Extending a lower bound as orbitals are added: 4 electrons in 4 orbitals of N-methylformamide with its C3–O bond stretched to 2.70 Å

N-methylformamide (C₂H₅NO, SMILES CNC=O, with its heavy atoms numbered from the left), with its C3–O bond stretched from 1.21 to 2.70 Å. Its heavy atoms lie in the xy plane. Bond lengths in Å: N–C3 1.34. We keep 4 electrons in 4 localized RHF/6-31G orbitals, and freeze the other 28. Filled in the mean field: 1 = πz(N–C3), 2 = sp(C3). Empty: 3 = πz*(N–C3), 4 = p(O).

Let a_p and b_p remove an up and a down electron from orbital p, and E_pq = a_p†a_q + b_p†b_q. Then H = Σ h_pq E_pq + ½ Σ (pq|rs) (E_pq E_rs − δ_qr E_ps) is defined by these rounded integrals, with h_pq = h_qp and (pq|rs) = (qp|rs) = (rs|pq). Any others are set to zero. That can drop small repulsion integrals, apart from their mean field, which we add to h. With that and the rounding, this H is only a model of the active space. Energies are in millihartree.
h11 = −1699, h22 = −1676, h33 = −1484, h44 = −757, h13 = 53, h24 = −161
(11|11) = 565, (11|22) = 324, (11|33) = 436, (11|44) = 166, (22|22) = 619, (22|33) = 488, (22|44) = 289, (33|33) = 549, (33|44) = 209, (44|44) = 759
(12|12) = 11, (13|13) = 105, (23|23) = 58, (24|24) = 42, (34|34) = 3
(11|13) = 99, (11|24) = 41, (22|13) = −88, (22|24) = 82, (33|13) = −50, (33|24) = 73, (44|13) = −24, (44|24) = −94
(12|14) = 2, (12|23) = −24, (12|34) = −5, (13|24) = −17, (14|23) = −5, (23|34) = 13

We have numbered the empty orbitals roughly in order of falling occupation, from a preliminary diagonalization of the whole active space. We begin with orbitals 1 to 3, dropping every term of H that has another, and then bring back orbital 4. H, E₀, the operators and the sums over orbitals always refer to the orbitals kept so far.

E₀ is the lowest energy of this finite-basis H for 4 electrons with total spin 0. ⟨H⟩ is linear in the moments γ_pq = ⟨E_pq⟩ and Γ(pq|rs) = ⟨E_pq E_rs⟩ − δ_qr γ_ps, the spin-free one- and two-electron reduced density matrices (RDMs). As H is real, we can take the state to be real, with γ_pq = γ_qp and Γ(pq|rs) = Γ(rs|pq) = Γ(qp|sr). Minimizing ⟨H⟩ over all values of the moments that meet a chosen set of necessary conditions is a semidefinite program, and gives a lower bound (the variational 2-RDM method, or bootstrap).

Our operators are the excitations E_pq, the triplet excitations M_pq = √6 b_p†a_q, the singlet pairs S_pq = b_q a_p + b_p a_q, the triplet pairs T_pq = √6 a_q a_p, the hole pairs S† and T†, and c_p = √2 a_p and c†. The square roots only clear fractions. Averaging a state over all directions of its spin leaves γ and Γ unchanged, so we always do so, for trial states too. Then γ and Γ determine the averages of our operators' products. Normal ordering gives
⟨E_pq†E_rs⟩ = δ_pr γ_qs + Γ(qp|rs)
⟨M_pq†M_rs⟩ = 3δ_pr γ_qs − Γ(qp|rs) − 2Γ(qs|rp)
⟨S_pq†S_rs⟩ = Γ(pr|qs) + Γ(ps|qr)
For holes, add 2δ_pq w_rs + 2δ_rs w_pq − δ_ps w_rq − δ_rq w_ps to each Γ(pq|rs), where w = δ − γ.

The N-representability conditions that we impose are:
- Sum rules, two for the number of electrons and one for the total spin: Σ γ_pp = 4, Σ_r Γ(pq|rr) = 3γ_pq and Σ_r Γ(pr|rq) = 0.
- Box bounds: 0 ≤ γ_pp ≤ 2, 0 ≤ Γ(pp|qq) ≤ 4, and any other γ is within ±1 and Γ within ±2.
- ⟨A†A⟩ ≥ 0 for each single operator A above.
- The square O†O has ⟨O†O⟩ ≥ 0 for every real combination O of the operators in a chosen basis, so that their moment matrix ⟨A†B⟩ is positive semidefinite. It has a block for each type of operator, and the constant 1 counts as type E. Complete blocks give the P (S, T), Q (S†, T†) and G (E, M) conditions. With only two holes, as at the start, Q alone would already be exact.

This H is small enough to diagonalize, so we do that first. To make a trial state, we take the main kets of the exact lowest state, and optimize and round their amplitudes. This trial state, which we don't normalize, gives an upper bound. In its kets, pq creates the singlet pair a_p†b_q† + a_q†b_p†, and pp creates a_p†b_p†.
ψ = 100|11 22⟩ − 11|22 33⟩ − 9|11 33⟩ − 3|13 22⟩
Its energy is U ≈ −4309.340, and its correlation energy, counted from its first ket, is 17.3. The orbitals hold 1.97, 1.98 and 0.04 electrons, each rounded separately. By the gap we mean U minus the lower bound, and by a gain or loss a rise or fall of the lower bound. We also solve with complete blocks beforehand, and use that bound and E₀ to judge our progress and decide when to stop.

We start with an empty basis. The bound is then −5613.

At each step we look for single operators or small groups that would rule out the current minimizer, and shortlist them, mainly by cheap estimates that use ψ. We try each candidate by solving again, and keep the one that raises the bound most per operator. Those that we show or work through are picked afterwards: the winner, and a sample that favours large gains and violations. Choices are made before rounding, and ties or very near ties are broken arbitrarily. Gains, losses and computed bounds follow from the rounded gaps, so a very small gain or loss shows as zero. Moments, matrix entries, weights and other diagnostics are each rounded from unrounded values, so they can disagree in the last digits, or show as zero when small. Numbers are computed in floating point unless they are called proved. Proved bounds are rounded outwards, and the windows between them come from the printed numbers, as do percentages. By the minimizer we mean the optimal moments, taken near their analytic centre if they aren't unique.

In tables, O combines the new operators, and perhaps some already in the basis, so that its square has a negative average at the minimizer.

Steps 1 and 2, showing only what we keep:
step | gap | add | O | ⟨O†O⟩ | in ψ | gain
1 | 1304 | M11, M13 | M11 − M13 | −16 | <0.1 | 629
2 | 675 | M22 | M13 + M22 | −12 | 0.1 | 248

The dual solution is a certificate: it writes ⟨H⟩ as the bound plus nonnegative terms, such as weighted squares. A term's slack is its value in ψ, so the slacks add up to the gap and show where the bound, or ψ, falls short. In a tight certificate, an operator's square can therefore have a large weight only if the operator nearly annihilates ψ. A certificate's split into squares isn't unique, so squares that we quote in different places can come from different splits.

Step 3. The gap is 427. We try 22 candidates.
Terms with most slack, taking at most one from each block: 105(2 + Γ(13|13)) has 187; 58(2 + Γ(23|23)) has 106.
The off-diagonal moments that lower the minimizer's energy most, relative to ψ, are Γ(13|13) = −2 (−0.22 in ψ; coefficient 105 in ⟨H⟩, counting every term with this moment), Γ(23|23) = −2 (−0.18 in ψ; coefficient 58 in ⟨H⟩) and Γ(12|32) = 2 (−0.01 in ψ; coefficient −48 in ⟨H⟩).
As a check, we then solve for each operator not yet in block M, with these gains: M12 → 0; M21 → 0; M23 → 0; M31 → 193; M32 → 0; M33 → 0.
The best of these is also the best of our candidates. We keep M31, which moves an electron from πz(N–C3) to πz*(N–C3) and flips its spin. To see why M13 and M31 go together, note that M13|22 33⟩ = −M31|11 22⟩. These kets have amplitudes −11 and 100 in ψ, so they cancel in M13 − 0.11 M31. Its square averages to 0 in ψ, against 0.071 for M13 alone. The new certificate has M31 in the square of M13 + 0.6 M22 − 0.17 M31, with weight 104, and its cross terms with M31 supply all of the coefficient 105 of Γ(13|13) in ⟨H⟩.

Steps 4 to 8, showing only what we keep:
step | gap | add | O | ⟨O†O⟩ | in ψ | gain
4 | 234.3 | E12, E23, E32 | E23 − 0.8 E12 + 0.5 E32 | −4.6 | 0.31 | 178.7
5 | 55.6 | E21 | E12 + E21 | −2.7 | 0.08 | 27.6
6 | 28.04 | S11†, S33† | S11† + 0.3 S33† | −0.28 | 0.14 | 18.81
7 | 9.23 | S22† | S22† + 0.2 S33† | −0.22 | 0.047 | 8.57
8 | 0.664 | S13† | S13† − S22† − 0.1 S33† | −0.11 | 0.002 | 0.643

With 12 operators added, the gap is 0.021. We stop here, and accept this gap against the 0.021 that complete blocks would leave. We try removing each operator in turn, and drop M11, M13, M22 and M31, which add little. The gap is then 0.021.

The sum-of-squares certificate for the conditions that we chose, rounded to rational numbers and verified in exact arithmetic, proves E₀ ≥ −4309.361.

With the trial state, we have proved −4309.361 ≤ E₀ ≤ −4309.339, a window of 0.022, or 0.13% of ψ's correlation energy. Our earlier diagonalization gave E₀ ≈ −4309.360, so the lower bound is off by 0.001 and the upper by 0.021.

Now bring back orbital 4, p(O). That can lower E₀, so the last lower bound need not hold.

As before, we first diagonalize H, solve with complete blocks, and make a trial state:
ψ = 200|11 22⟩ − 23|22 33⟩ − 18|11 33⟩ − 8|11 44⟩ − 7|11 24⟩ − 7|13 22⟩ + 7|13 24⟩ + 3|14 23⟩ + 3|24 33⟩ + 2|13 44⟩
Its energy is U ≈ −4312.842, and its correlation energy, counted from its first ket, is 21. The orbitals hold 1.97, 1.97, 0.05 and 0.01 electrons.

With the basis that we have, the bound is −5826.

No operator in the basis acts on the new orbital yet. So for as long as box bounds account for over 30% of the gap, we try whole classes of operators that do, and keep the class that gains most per operator if it closes at least a fifth of the gap. The gap is 1513.
Slack in each block or other part of the certificate, leaving out any that rounds to zero: box bounds 1490, single operators 6, E 11, S† 6.
Terms with most slack: 309(2 − Γ(24|44)) has 617; 128(2 + Γ(13|44)) has 256.
Off the diagonal, the energy is lowered most by Γ(24|44) = 2 (0.00 in ψ; coefficient −188 in ⟨H⟩), Γ(13|22) = 1.71 (−0.12 in ψ; coefficient −176 in ⟨H⟩) and Γ(22|24) = −2 (−0.07 in ψ; coefficient 164 in ⟨H⟩).
add | gain
E14, E24, E34 | 192
E14, E24, E34, E41, E42, E43, E44 | 844
E41, E42, E43 | 164
M14, M24, M34 | 173
M14, M24, M34, M41, M42, M43, M44 | 949
M41, M42, M43 | 9
S14, S24, S34, S44 | 699
S14†, S24†, S34†, S44† | 523
T14, T24, T34 | 227
T14†, T24†, T34† | 3
We keep S14, S24, S34 and S44.

The gap is 814.
Slack by part: box bounds 754, single operators 8, E 7, S 1, S† 44.
Terms with most slack: 170(1 + γ13) has 159; 42(2 + Γ(24|24)) has 81; 39(2 + Γ(24|33)) has 77.
Off the diagonal, the energy is lowered most by Γ(22|24) = −2 (−0.07 in ψ; coefficient 164 in ⟨H⟩), Γ(24|33) = −2 (−0.01 in ψ; coefficient 146 in ⟨H⟩), Γ(13|22) = 1.48 (−0.12 in ψ; coefficient −176 in ⟨H⟩) and Γ(11|13) = −1.04 (−0.07 in ψ; coefficient 198 in ⟨H⟩).
add | gain
E14, E24, E34 | 301
E14, E24, E34, E41, E42, E43, E44 | 415
E41, E42, E43 | 195
M14, M24, M34 | 138
M14, M24, M34, M41, M42, M43, M44 | 281
M41, M42, M43 | 3
S14†, S24†, S34†, S44† | 234
T14, T24, T34 | 211
T14†, T24†, T34† | 2
We keep E14, E24 and E34.

The gap is 513.
Terms with most slack: 44(2 + Γ(22|24)) has 85; 42(2 + Γ(24|24)) has 81; 34(2 − Γ(13|42)) has 68.
Off the diagonal, the energy is lowered most by Γ(22|24) = −2 (−0.07 in ψ; coefficient 164 in ⟨H⟩), Γ(24|33) = −2 (−0.01 in ψ; coefficient 146 in ⟨H⟩), Γ(11|13) = −1.23 (−0.07 in ψ; coefficient 198 in ⟨H⟩) and γ13 = −1 (−0.06 in ψ; coefficient 106 in ⟨H⟩).
add | gain
E41, E42, E43 | 113
E41, E42, E43, E44 | 114
M14, M24, M34 | 40
M14, M24, M34, M41, M42, M43, M44 | 159
M41, M42, M43 | 5
S14†, S24†, S34†, S44† | 172
T14, T24, T34 | 75
T14†, T24†, T34† | 0
We keep S14†, S24†, S34† and S44†.

We try the classes once more, but the one that gains most per operator would close less than a fifth of the gap, so we leave it out.

Step 1. The gap is 341. We try 24 candidates, and show 8.
Slack by part: box bounds 279, single operators 12, E 26, S 1, S† 23.
Terms with most slack: 64(2 + Γ(24|33)) has 127; 34(2 − Γ(13|42)) has 68; 34(2 − Γ(13|24)) has 64.
Off the diagonal, the energy is lowered most by Γ(24|33) = −2 (−0.01 in ψ; coefficient 146 in ⟨H⟩), Γ(11|13) = −1.26 (−0.07 in ψ; coefficient 198 in ⟨H⟩) and γ13 = −1 (−0.06 in ψ; coefficient 106 in ⟨H⟩).
add | O | ⟨O†O⟩ | in ψ | gain
E33 | E24 + 0.9 E33 | −3.4 | 0.07 | 122
M14, M32, M34 | M14 − M34 + 0.8 M32 | −11 | 3.7 | 170
M21, M23, M41 | M21 + M23 + 0.8 M41 | −18 | 3.9 | 172
S12 | S12 − 0.9 S14 − 0.9 S34 | −5.9 | 1.9 | 134
S23 | S23 + 0.9 S34 | −3.3 | 0.02 | 116
S33 | S44 − 0.9 S33 | −0.69 | 0.050 | 0
S23† | S23† − 0.9 S14† | −3.0 | 0.03 | 112
T23, T34 | T34 − 0.9 T23 | −3.3 | 0.06 | 83
We keep S12, which takes a singlet pair from πz(N–C3) and sp(C3). The new certificate has S12 in the square of S14 + 0.53 S34 − 0.47 S12, with weight 68, and its cross terms with S12 supply all of the coefficient −34 of Γ(13|24) in ⟨H⟩.

Step 2. The gap is 206.9. We try 22 candidates, and show 9.
Terms with most slack: 34(2 − Γ(13|42)) has 68; the square of S14 + 0.51 S34 − 0.48 S12 with weight 65 has 31; the square of E34 + 0.98 E12 − 0.88 E32 − 0.83 E14 + … with weight 21 has 29.
(a) The minimizer has Γ(24|33) = −1.68 (−0.01 in ψ; coefficient 146 in ⟨H⟩), γ33 = 0.20, Γ(22|33) = 0.11, Γ(23|32) = −0.04, Γ(23|34) = 0.33, Γ(33|44) = 0.22 and Γ(34|43) = 0.16. For O = M43 − 0.9 M23,
⟨O†O⟩ = [3γ33 − 2Γ(33|44) − Γ(34|43)] + 0.81[3γ33 − 2Γ(22|33) − Γ(23|32)] + 1.8[Γ(23|34) + 2Γ(24|33)] = 0.00 + 0.34 − 5.45 = −5.11, against 0.15 in ψ.
Adding M23 and M43 gains 41.0.
(b) The minimizer has Γ(13|42) = 2 (−0.01 in ψ; coefficient −34 in ⟨H⟩). For A = S23† and B = S14†,
⟨A†A⟩ = 2 − γ22 − γ33 + Γ(22|33) + Γ(23|32) = 0.02
⟨A†B⟩ = Γ(12|43) + Γ(13|42) = 1.88, ⟨B†B⟩ = 2 − γ11 − γ44 + Γ(11|44) + Γ(14|41) = 0.82
So O = A − 0.8B has ⟨O†O⟩ = −2.5, against 0.02 in ψ.
Adding S23† would constrain Γ(13|42), whose box-bound term has slack 68. It gains 83.4.
(c) The minimizer has Γ(13|42) = 2 (−0.01 in ψ; coefficient −34 in ⟨H⟩), Γ(11|44) = 0.38, Γ(12|43) = −0.12 and Γ(14|41) = 0.38. For O = S23 − 0.8 S14,
⟨O†O⟩ = [Γ(22|33) + Γ(23|32)] + 0.64[Γ(11|44) + Γ(14|41)] − 1.6[Γ(12|43) + Γ(13|42)] = 0.07 + 0.49 − 3.01 = −2.45, against 0.03 in ψ.
Adding S23 would constrain Γ(13|42), whose box-bound term has slack 68. It gains 119.6.
Gains from other candidates: E11, E13 and E22 → 168.1; E13 → 67.8; E33 → 41.7; E43 → 2.5; M21 and M23 → 61.9; M21 and M43 → 64.8.
We keep S23, which takes a singlet pair from sp(C3) and πz*(N–C3). Since S23 takes an electron from the nearly empty πz*(N–C3), it nearly annihilates ψ, and its square averages to only 0.028 there. The new certificate has S23 in the square of S23 − 0.34 S12 + 0.33 S34 − 0.18 S14, with weight 96, and its cross terms with S23 supply 62 of the coefficient 146 of Γ(24|33) in ⟨H⟩.

If a square averages to −v at the minimizer, forcing it up to zero should raise the bound by about kv²/2, where k is its stiffness. A new operator often gains more than that, since it allows other squares too. One extra solve gives the stiffness of every square: 1/k = gᵀ(∇²Φ)⁻¹g, where g is the gradient of that average with respect to the independent moments, and Φ = −μ Σ log det is the interior-point solver's barrier, summed over the blocks and scalar inequalities, at the central path's point with μ = gap/200. These estimates can be a poor guide, so we leave them out at steps where box bounds account for much of the gap.

Step 3. The gap is 87.3. We try 22 candidates, and show 10.
Slack by part: box bounds 2, single operators 6, E 16, S 27, S† 36.
Terms with most slack: the square of S23 + 0.48 S34 − 0.37 S12 + … with weight 90 has 26; the square of S11† − 0.7 S13† + 0.57 S33† + 0.45 S24† + … with weight 38 has 23.
add | lowest eigenvector of the enlarged matrix | eigenvalue −v | eigenvector's square in ψ | k | kv²/2 | gain
E13, E31, E44 | 0.6 E13 − 0.5 E24 + 0.5 E44 + 0.4 E31 | −1.0 | 0.20 | 85 | 43 | 64.3
E22 | E24 + 0.2 E22 | −0.091 | 0.063 | 550 | 2.3 | 4.4
E31 | 0.9 E24 − 0.4 E31 | −0.37 | 0.25 | 26 | 1.8 | 4.8
M21, M23 | 0.7 M23 + 0.7 M21 | −1.5 | 0.05 | 19 | 21 | 21.6
S11, S13, S33 | 0.7 S13 + 0.6 S33 + 0.4 S11 − 0.06 S44 + … | −1.2 | 0.35 | 50 | 36 | 38.5
S22 | 0.9 S44 + 0.3 S24 + 0.2 S22 | −0.16 | 0.14 | 150 | 1.9 | 4.6
S33 | 0.7 S33 − 0.7 S44 + 0.2 S24 | −0.14 | 0.034 | 1.7 | <0.1 | 0.1
S12†, S23† | 0.7 S12† − 0.7 S23† − 0.06 S34† + … | −0.89 | 0.006 | 130 | 51 | 48.4
T14, T34 | 0.7 T14 + 0.7 T34 | −0.89 | 0.011 | 55 | 22 | 31.2
T12†, T23† | 0.7 T23† + 0.7 T12† | −0.89 | 0.011 | 55 | 22 | 31.2
We keep S12† and S23†. Since S23† puts an electron into the nearly full sp(C3), it nearly annihilates ψ, and its square averages to only 0.0057 there. The new certificate has S23† in the square of S12† − 0.6 S23† − 0.34 S14† − 0.2 S34†, with weight 84, and its cross terms with S23† supply 101 of the coefficient 106 of γ13 in ⟨H⟩.

Step 4. The gap is 38.9. We try 22 candidates, and show 10.
Slack by part: single operators 6.4, E 8.8, S 1.3, S† 22.4.
Terms with most slack: the square of S11† − 0.73 S13† + 0.43 S24† + 0.39 S33† + … with weight 44 has 10; the square of E14 + 0.59 E12 + 0.33 E23 + 0.3 E32 + … with weight 42 has 7; the square of M43 with weight 26 has 3.5.
(a) The minimizer has Γ(13|24) = 0.99 (0.10 in ψ; coefficient −34 in ⟨H⟩), Γ(13|42) = 0.34 (−0.01 in ψ; coefficient −34 in ⟨H⟩), γ11 = 1.81, γ33 = 0.19, γ44 = 0.19, Γ(13|13) = −0.39, Γ(13|31) = −0.19 and Γ(24|42) = −0.17. For O = E24 − 0.7 E13 − 0.5 E31,
⟨O†O⟩ = [γ44 + Γ(24|42)] + 0.49[γ33 + Γ(13|31)] + 0.25[γ11 + Γ(13|31)] − 1.4Γ(13|42) − Γ(13|24) + 0.7Γ(13|13) = 0.02 + 0.00 + 0.41 − 0.48 − 0.99 − 0.27 = −1.31, against 0.28 in ψ.
Adding E13 and E31 would give the enlarged matrix the lowest eigenvalue −0.76, whose eigenvector's square has stiffness 62, which suggests a gain of 18. They gain 23.3, and separately they gain 6.6 and 6.9.
(b) The minimizer has Γ(34|34) = 0.79 (0.01 in ψ; coefficient 3 in ⟨H⟩), Γ(33|33) = 0.03 and Γ(44|44) = 0.01. For O = S33 − S44,
⟨O†O⟩ = 2Γ(33|33) + 2Γ(44|44) − 4Γ(34|34) = 0.06 + 0.02 − 3.16 = −3.08, against 0.06 in ψ.
Adding S33 would give eigenvalue −1.5 and stiffness 1.3, so we expect 1.5. It gains 1.2. The new minimizer satisfies this square mainly by moving Γ(34|34) from 0.79 to 0.02.
(c) For O = E24 − 0.5 E31,
⟨O†O⟩ = [γ44 + Γ(24|42)] + 0.25[γ11 + Γ(13|31)] − Γ(13|24) = 0.02 + 0.41 − 0.99 = −0.56, against 0.40 in ψ.
Adding E31 would give eigenvalue −0.45 and stiffness 43, so we expect 4.4. It gains 6.9.
Gains from other candidates: E13, E31 and E42 → 28.3; E13 and E42 → 22.1; E33 → 2.1; M34 and M43 → 1.2; T14 and T23 → 7.6; T23 and T34 → 6.5; T14† and T23† → 7.6.
We keep E13 and E31. Note that E13|22 33⟩ = E31|11 22⟩. These kets have amplitudes −23 and 200 in ψ, so they cancel in E13 + 0.12 E31. Its square averages to 0.012 in ψ, against 0.037 for E13 alone. The new certificate has E31 in the square of E13 − 0.67 E24 + 0.28 E31, with weight 59, and its cross terms with E31 supply −23 of the coefficient −34 of Γ(13|24) in ⟨H⟩.

Steps 5 to 12, showing only what we keep:
step | gap | add | O | ⟨O†O⟩ | in ψ | gain
5 | 15.60 | E42 | E13 − 0.8 E24 + 0.3 E31 − 0.3 E42 | −0.24 | 0.14 | 5.03
6 | 10.57 | E44 | E13 + 0.8 E44 + 0.2 E31 | −0.18 | 0.027 | 2.14
7 | 8.43 | E33 | E33 − E44 − 0.5 E13 | −0.057 | 0.091 | 1.22
8 | 7.21 | S22 | S44 + 0.1 S22 | −0.042 | 0.015 | 1.12
9 | 6.09 | E11 | E13 + 0.14 E31 + 0.06 E11 − 0.06 E42 | −0.010 | 0.0055 | 0.72
10 | 5.37 | E41 | E23 + 0.9 E14 + 0.9 E21 − 0.7 E34 − 0.1 E41 | −0.030 | 0.031 | 0.48
11 | 4.89 | S33 | S33 + S44 | −1.7 | 0.12 | 0.34
12 | 4.55 | S11 | S33 + 0.1 S11 + 0.1 S22 | −0.045 | 0.0041 | 1.78

With 25 operators added, the gap is 2.767. We stop here to keep the program small. We try removing each operator in turn, and drop E21, E23, E41, S12, S14, S23 and S34, which add little. The gap is then 2.804.

The sum-of-squares certificate for the conditions that we chose, rounded to rational numbers and verified in exact arithmetic, proves E₀ ≥ −4315.647. These are some of its main squares:
weight | operator | slack
124 | S13† + 0.52 S11† − 0.1 S22† − 0.04 S24† + … | 0.38
99 | E13 − 0.45 E24 + 0.21 E44 − 0.2 E33 + … | 0.30
75 | S11† + 0.13 S33† + 0.11 S22† + 0.04 S24† + … | 0.07
74 | S22† + 0.09 S33† + 0.06 S24† + 0.06 S44† | 0.19
69 | S33 + 0.12 S11 + 0.1 S22 + 0.09 S24 | 0.20
Note that S11†|22 33⟩ = S33†|11 22⟩. These kets have amplitudes −23 and 200 in ψ, so they cancel in S11† + 0.12 S33†. Its square averages to 0.0011 in ψ, against 0.053 for S11† alone.

With the trial state, we have proved −4315.647 ≤ E₀ ≤ −4312.842, a window of 2.805, or 13% of ψ's correlation energy. Our earlier diagonalization gave E₀ ≈ −4312.987, so the lower bound is off by 2.660 and the upper by 0.145.

Here is a summary, with the gaps that complete blocks would leave, alone and with the T1 and T2 conditions (⟨O†O + OO†⟩ ≥ 0 for every cubic O):
orbitals | operators kept | gap | with P, Q and G | with T1 and T2 too
3 | 8 | 0.021 | 0.021 | 0.021
4 | 26 | 2.804 | 1.098 | 0.145